Two-sided bounds for a Dirac particle in a Coulomb potential with a Gaussian well

In the continuum in three dimensions (ħ = c = 1, unit mass), the radial Dirac equations are G′ + κG/r = (1 + E − V)F and F′ − κF/r = (1 − E + V)G, with V = −0.95/r − 0.3e^(−0.05r²). The less singular solution is taken at r = 0. Bound the lowest level above −1 for κ = −1 (1s1/2), κ = −2 (2p3/2) and κ = 1 (2p1/2). Errors are relative to the binding energy 1 − E.

Bounds are rounded outwards (lower ones down, upper ones up). Errors come from the printed numbers.

Eliminating F shows that Q = ∫[(G′ + κG/r)²/(1 + E − V) + (1 − E + V)G²] dr vanishes on an eigenfunction. Its denominator is positive for E > −1, as V ≤ 0. Completing the square with any guess y(r) for −F/G gives Q ≥ ∫(1 + y²)(L − E)G² dr, where L = V + (1 − y² + y′ − 2κy/r)/(1 + y²). So E ≥ inf L. Since Q falls as E rises, any G with Q < 0 at a trial energy under 1 puts a level below it (Talman's minimax). Averages are taken in G². From a simple start, and with coefficients from convex optimization, each step adds the term that does best and can be rounded and proved in interval arithmetic, with near ties going to the shorter formula. A few of the others, picked by rank, are compared with it, using unrounded and uncertified optima. The tables give L at a few radii, the lower bound's error, and the time to round and prove it. Errors are measured from the middle of a validated node count's interval.

Take κ = −1 (1s1/2).
1. With y = 0.73, L = V + (0.4671 + 1.46/r)/1.5329 ≥ 0.013, tightest at r ≈ 0.43.
2. Adding r/√(4 + r²) removes 55% of the error. That gain would be 93% as large with e^(−0.5r) and 25% with 1/(0.2 + r). With y = 0.724 + 0.03r/√(4 + r²), y′ + 2y/r = 1.448/r + 0.06(6 + r²)/(4 + r²)^(3/2) and L ≥ 0.021, tightest at r ≈ 0.71.
3. Adding r/(4 + r²) removes 85% of the error. That gain would be 78% as large with r/√(1 + r²) and 31% with e^(−0.5r). With y = 0.72395 + 0.2r/√(4 + r²) − 0.33r/(4 + r²), y′ + 2y/r = 1.4479/r + 0.4(6 + r²)/(4 + r²)^(3/2) − 0.33(12 + r²)/(4 + r²)² and L ≥ 0.02649, tightest at r ≈ 0.48 and 1.8.
4. Adding r/√(0.04 + r²) removes 38% of the error. That gain would be 98% as large with e^(−5r) and 65% with r e^(−0.5r). With y = 0.724 + 0.19r/√(4 + r²) − 0.3053r/(4 + r²) − 0.00093r/√(0.04 + r²), y′ + 2y/r = 1.448/r + 0.38(6 + r²)/(4 + r²)^(3/2) − 0.3053(12 + r²)/(4 + r²)² − 0.00465(3 + 50r²)/(1 + 25r²)^(3/2) and L ≥ 0.02686, tightest at r ≈ 0.091, 0.48 and 1.7.
A node count gives 0.0274677 < E < 0.0274678.
step | L(0.04) | L(0.24) | L(0.66) | L(1.4) | L(3) | error | time
1 | 0.066 | 0.016 | 0.015 | 0.034 | 0.114 | 1.5% | 20 ms
2 | 0.0280 | 0.0243 | 0.0210 | 0.0290 | 0.0948 | 0.67% | 0.1 s
3 | 0.03009 | 0.02735 | 0.02674 | 0.02710 | 0.03729 | 0.10% | 0.2 s
4 | 0.02721 | 0.02705 | 0.02699 | 0.02705 | 0.0402 | 0.062% | 0.4 s
G = r e^(−1.7r) has ⟨V⟩ ≈ −1.90036 and ⟨1.7²/(1.161 − V)⟩ ≈ 1.06111, whose sum is below −0.839, so E ≤ 0.161 (14%). G = r^0.32 e^(−1.02r) has ⟨V⟩ ≈ −3.31390339 and ⟨(0.68/r + 1.02)²/(1.02754 − V)⟩ ≈ 2.34143837, whose sum is below −0.97246, so E ≤ 0.02754 (0.0074%). The Schrödinger equation gives about 0.2871, rest mass included, which these bounds exclude even without the node count.

Take κ = −2 (2p3/2).
1. With y = 0.36, L = V + (0.8704 + 1.44/r)/1.1296 ≥ 0.68, tightest at r ≈ 2.4.
2. Adding r e^(−r) removes 80% of the error. That gain would be 96% as large with r/(100 + r²). With y = 0.41 − 0.28r e^(−r), y′ + 4y/r = 1.64/r + 0.28(r − 5)e^(−r) and L ≥ 0.7101, tightest at r ≈ 1.2 and 3.1.
3. Adding r/(100 + r²) removes 46% of the error. That gain would be 97% as large with r e^(−0.1r). With y = 0.33 − 0.15r e^(−r) + 2.27r/(100 + r²), y′ + 4y/r = 1.32/r + 0.15(r − 5)e^(−r) + 2.27(500 + 3r²)/(100 + r²)² and L ≥ 0.7135, tightest at r ≈ 1.2, 3.0 and 14.
A node count gives 0.717516 < E < 0.717517.
step | L(0.8) | L(1.7) | L(2.8) | L(4.4) | L(7) | error | time
1 | 0.886 | 0.702 | 0.684 | 0.730 | 0.791 | 13% | 20 ms
2 | 0.7360 | 0.7132 | 0.7105 | 0.7210 | 0.7540 | 2.6% | 0.1 s
3 | 0.7243 | 0.7157 | 0.7137 | 0.7207 | 0.7336 | 1.4% | 0.2 s
G = r² e^(−0.83r) has ⟨V⟩ ≈ −0.5852803 and ⟨0.83²/(1.71772 − V)⟩ ≈ 0.3029988, whose sum is below −0.28228, so E ≤ 0.71772 (0.072%).

Take κ = 1 (2p1/2).
1. With y = −0.73, L = V + (0.4671 + 1.46/r)/1.5329 ≥ 0.013, tightest at r ≈ 0.43.
2. Adding r/(1 + r) removes 98% of the error. That gain would be 93% as large with e^(−r). With y = −38/29 + 1.815r/(1 + r), y′ − 2y/r = 76/(29r) − 1.815(1 + 2r)/(1 + r)² and L ≥ 0.558, tightest at r ≈ 0.34 and 2.2.
3. Adding r/(0.25 + r²) removes 45% of the error. That gain would be 98% as large with e^(−5r). With y = −1.365 + 1.863r/(1 + r) + 0.026r/(0.25 + r²), y′ − 2y/r = 2.73/r − 1.863(1 + 2r)/(1 + r)² − 0.104(1 + 12r²)/(1 + 4r²)² and L ≥ 0.5636, tightest at r ≈ 1.9.
A node count gives 0.57033 < E < 0.57034.
step | L(0.09) | L(0.57) | L(1.5) | L(2.8) | L(5) | error | time
1 | 0.032 | 0.014 | 0.038 | 0.103 | 0.219 | 130% | 10 ms
2 | 0.637 | 0.564 | 0.563 | 0.563 | 0.616 | 2.9% | 0.2 s
3 | 0.5680 | 0.5645 | 0.5649 | 0.5715 | 0.6271 | 1.6% | 0.2 s
G = r² e^(−1.2r) has ⟨V⟩ ≈ −0.80700 and ⟨(3/r − 1.2)²/(1.629 − V)⟩ ≈ 0.43497, whose sum is below −0.371, so E ≤ 0.629 (14%). G = r^0.6 e^(−0.579r) has ⟨V⟩ ≈ −1.159268 and ⟨(1.6/r − 0.579)²/(1.5786 − V)⟩ ≈ 0.737754, whose sum is below −0.4214, so E ≤ 0.5786 (1.9%).

Without the node counts, the best bounds above put E(−2) − E(−1) between 0.6859 and 0.6909, and E(1) − E(−2) between −0.155 and −0.134, which fixes the sign of this spin–orbit splitting.